Three spins coupled to two boson modes

X and Z are Pauli matrices, a string is a product of them, and a₁ and a₂ annihilate bosons. Enclose the lowest eigenvalue E₀ of
  (a) H = Z₁Z₃ − X₁ − 4X₂ − 3X₃ + a₁†a₁ + (a₁ + a₁†)(2Z₁ + 2Z₂) + 4a₂†a₂ + (a₂ + a₂†)(Z₁ + Z₂ + Z₃)
  (b) H = −Z₁Z₃ − 3X₁ − X₂ − 4X₃ + a₁†a₁ + (a₁ + a₁†)(2Z₁ + 2Z₂) + 4a₂†a₂ + (a₂ + a₂†)(−Z₁ − Z₂ + 2Z₃)
  (c) H = Z₁Z₃ − X₁ − 3X₂ − X₃ + 4a₁†a₁ + (a₁ + a₁†)(Z₁ + Z₂) + 2a₂†a₂ + (a₂ + a₂†)(2Z₁ + 2Z₂ + Z₃)
  (d) H = −Z₁Z₃ − 4X₁ − X₂ − 2X₃ + 4a₁†a₁ + (a₁ + a₁†)(2Z₁ + Z₂) + a₂†a₂ + (a₂ + a₂†)(Z₁ + 2Z₂ − Z₃)

Bounds are rounded outwards (lower ones down, upper ones up). Percentages come from the rounded numbers as printed.

(a) A mode of frequency ω that couples to a spin operator Q has ωa†a + (a + a†)Q = ω(a + Q/ω)†(a + Q/ω) − Q²/ω. The first term is nonnegative, and is dropped. Here Q²/ω is
  (2Z₁ + 2Z₂)²/1 = 8 + 8Z₁Z₂, for a₁
  (Z₁ + Z₂ + Z₃)²/4 = 3/4 + (1/2)Z₁Z₂ + (1/2)Z₁Z₃ + (1/2)Z₂Z₃, for a₂
so H ≥ −35/4 + K, with K = (1/2)Z₁Z₃ − X₁ − 4X₂ − 3X₃ − (17/2)Z₁Z₂ − (1/2)Z₂Z₃. On any set of mutually anticommuting strings P, Σ⟨P⟩² ≤ 1, because the operator Σ⟨P⟩P has the mean Σ⟨P⟩² and squares to that same number. These inequalities can be added with weights. The weighted sets
  1 × {X₁, Z₁Z₂}
  5 × {X₂, Z₁Z₂}
  1 × {Z₁Z₃, X₃}
  1 × {X₃, Z₂Z₃}
add up to ⟨Z₁Z₃⟩² + ⟨X₁⟩² + 5⟨X₂⟩² + 2⟨X₃⟩² + 6⟨Z₁Z₂⟩² + ⟨Z₂Z₃⟩² ≤ 8. By Cauchy–Schwarz, with each squared coupling divided by its coefficient in that sum,
  ⟨K⟩² ≤ 8·((1/4)/1 + 1 + 16/5 + 9/2 + (289/4)/6 + (1/4)/1) = 2549/15,
so E₀ ≥ −21.7859.

For an upper bound, give the spins (⟨Z⟩, ⟨X⟩) = (−1, 0), (−0.96, 0.28), (0, 1), so that ⟨Q⟩ is −3.92 for a₁ and −1.96 for a₂. A coherent state with a = −⟨Q⟩/ω adds −⟨Q⟩²/ω, and ⟨H⟩ = −4·0.28 − 3 − 15.3664 − 0.25·3.8416 = −20.4468.

Hence −21.7859 ≤ E₀ ≤ −20.4468, a gap of 6.5% of the trial energy's depth below the mean over all spin states with no bosons (at 0).

(b) Here Q²/ω is
  (2Z₁ + 2Z₂)²/1 = 8 + 8Z₁Z₂, for a₁
  (−Z₁ − Z₂ + 2Z₃)²/4 = 3/2 + (1/2)Z₁Z₂ − Z₁Z₃ − Z₂Z₃, for a₂
so H ≥ −19/2 + K, with K = −3X₁ − X₂ − 4X₃ − (17/2)Z₁Z₂ + Z₂Z₃. The weighted sets
  5 × {X₁, Z₁Z₂}
  2 × {X₂, Z₁Z₂}
  3 × {X₃, Z₂Z₃}
add up to 5⟨X₁⟩² + 2⟨X₂⟩² + 3⟨X₃⟩² + 7⟨Z₁Z₂⟩² + 3⟨Z₂Z₃⟩² ≤ 10. By Cauchy–Schwarz,
  ⟨K⟩² ≤ 10·(9/5 + 1/2 + 16/3 + (289/4)/7 + 1/3) = 7681/42,
so E₀ ≥ −23.0234.

For an upper bound, give the spins (⟨Z⟩, ⟨X⟩) = (0.96, 0.28), (1, 0), (−0.28, 0.96), so that ⟨Q⟩ is 3.92 for a₁ and −2.52 for a₂. Then ⟨H⟩ = −0.96·(−0.28) − 3·0.28 − 4·0.96 − 15.3664 − 0.25·6.3504 = −21.3652.

Hence −23.0234 ≤ E₀ ≤ −21.3652, a gap of 7.8% of the trial energy's depth below the mean over all spin states with no bosons (at 0).

(c) Here Q²/ω is
  (Z₁ + Z₂)²/4 = 1/2 + (1/2)Z₁Z₂, for a₁
  (2Z₁ + 2Z₂ + Z₃)²/2 = 9/2 + 4Z₁Z₂ + 2Z₁Z₃ + 2Z₂Z₃, for a₂
so H ≥ −5 + K, with K = −Z₁Z₃ − X₁ − 3X₂ − X₃ − (9/2)Z₁Z₂ − 2Z₂Z₃. The weighted sets
  3 × {X₁, Z₁Z₂}
  6 × {X₂, Z₁Z₂}
  2 × {Z₁Z₃, X₃}
  3 × {X₂, Z₂Z₃}
  1 × {X₃, Z₂Z₃}
add up to 2⟨Z₁Z₃⟩² + 3⟨X₁⟩² + 9⟨X₂⟩² + 3⟨X₃⟩² + 9⟨Z₁Z₂⟩² + 4⟨Z₂Z₃⟩² ≤ 15. By Cauchy–Schwarz,
  ⟨K⟩² ≤ 15·(1/2 + 1/3 + 9/9 + 1/3 + (81/4)/9 + 4/4) = 325/4,
so E₀ ≥ −5 − 5√13/2 ≥ −14.0139.

For an upper bound, give the spins (⟨Z⟩, ⟨X⟩) = (−1, 0), (−0.96, 0.28), (−0.96, 0.28), so that ⟨Q⟩ is −1.96 for a₁ and −4.88 for a₂. Then ⟨H⟩ = (−1)·(−0.96) − 3·0.28 − 0.28 − 0.25·3.8416 − 0.5·23.8144 = −13.0276.

Hence −14.0139 ≤ E₀ ≤ −13.0276, a gap of 7.6% of the trial energy's depth below the mean over all spin states with no bosons (at 0).

(d) Here Q²/ω is
  (2Z₁ + Z₂)²/4 = 5/4 + Z₁Z₂, for a₁
  (Z₁ + 2Z₂ − Z₃)²/1 = 6 + 4Z₁Z₂ − 2Z₁Z₃ − 4Z₂Z₃, for a₂
so H ≥ −29/4 + K, with K = Z₁Z₃ − 4X₁ − X₂ − 2X₃ − 5Z₁Z₂ + 4Z₂Z₃. The weighted sets
  10 × {X₁, Z₁Z₂}
  1 × {Z₁Z₃, X₁}
  1 × {Z₁Z₃, X₃}
  3 × {X₂, Z₂Z₃}
  5 × {X₃, Z₂Z₃}
add up to 2⟨Z₁Z₃⟩² + 11⟨X₁⟩² + 3⟨X₂⟩² + 6⟨X₃⟩² + 10⟨Z₁Z₂⟩² + 8⟨Z₂Z₃⟩² ≤ 20. By Cauchy–Schwarz,
  ⟨K⟩² ≤ 20·(1/2 + 16/11 + 1/3 + 4/6 + 25/10 + 16/8) = 1640/11,
so E₀ ≥ −19.4603.

For an upper bound, give the spins (⟨Z⟩, ⟨X⟩) = (0.96, 0.28), (1, 0), (−0.96, 0.28), so that ⟨Q⟩ is 2.92 for a₁ and 3.92 for a₂. Then ⟨H⟩ = −0.96·(−0.96) − 4·0.28 − 2·0.28 − 0.25·8.5264 − 15.3664 = −18.2564.

Hence −19.4603 ≤ E₀ ≤ −18.2564, a gap of 6.6% of the trial energy's depth below the mean over all spin states with no bosons (at 0).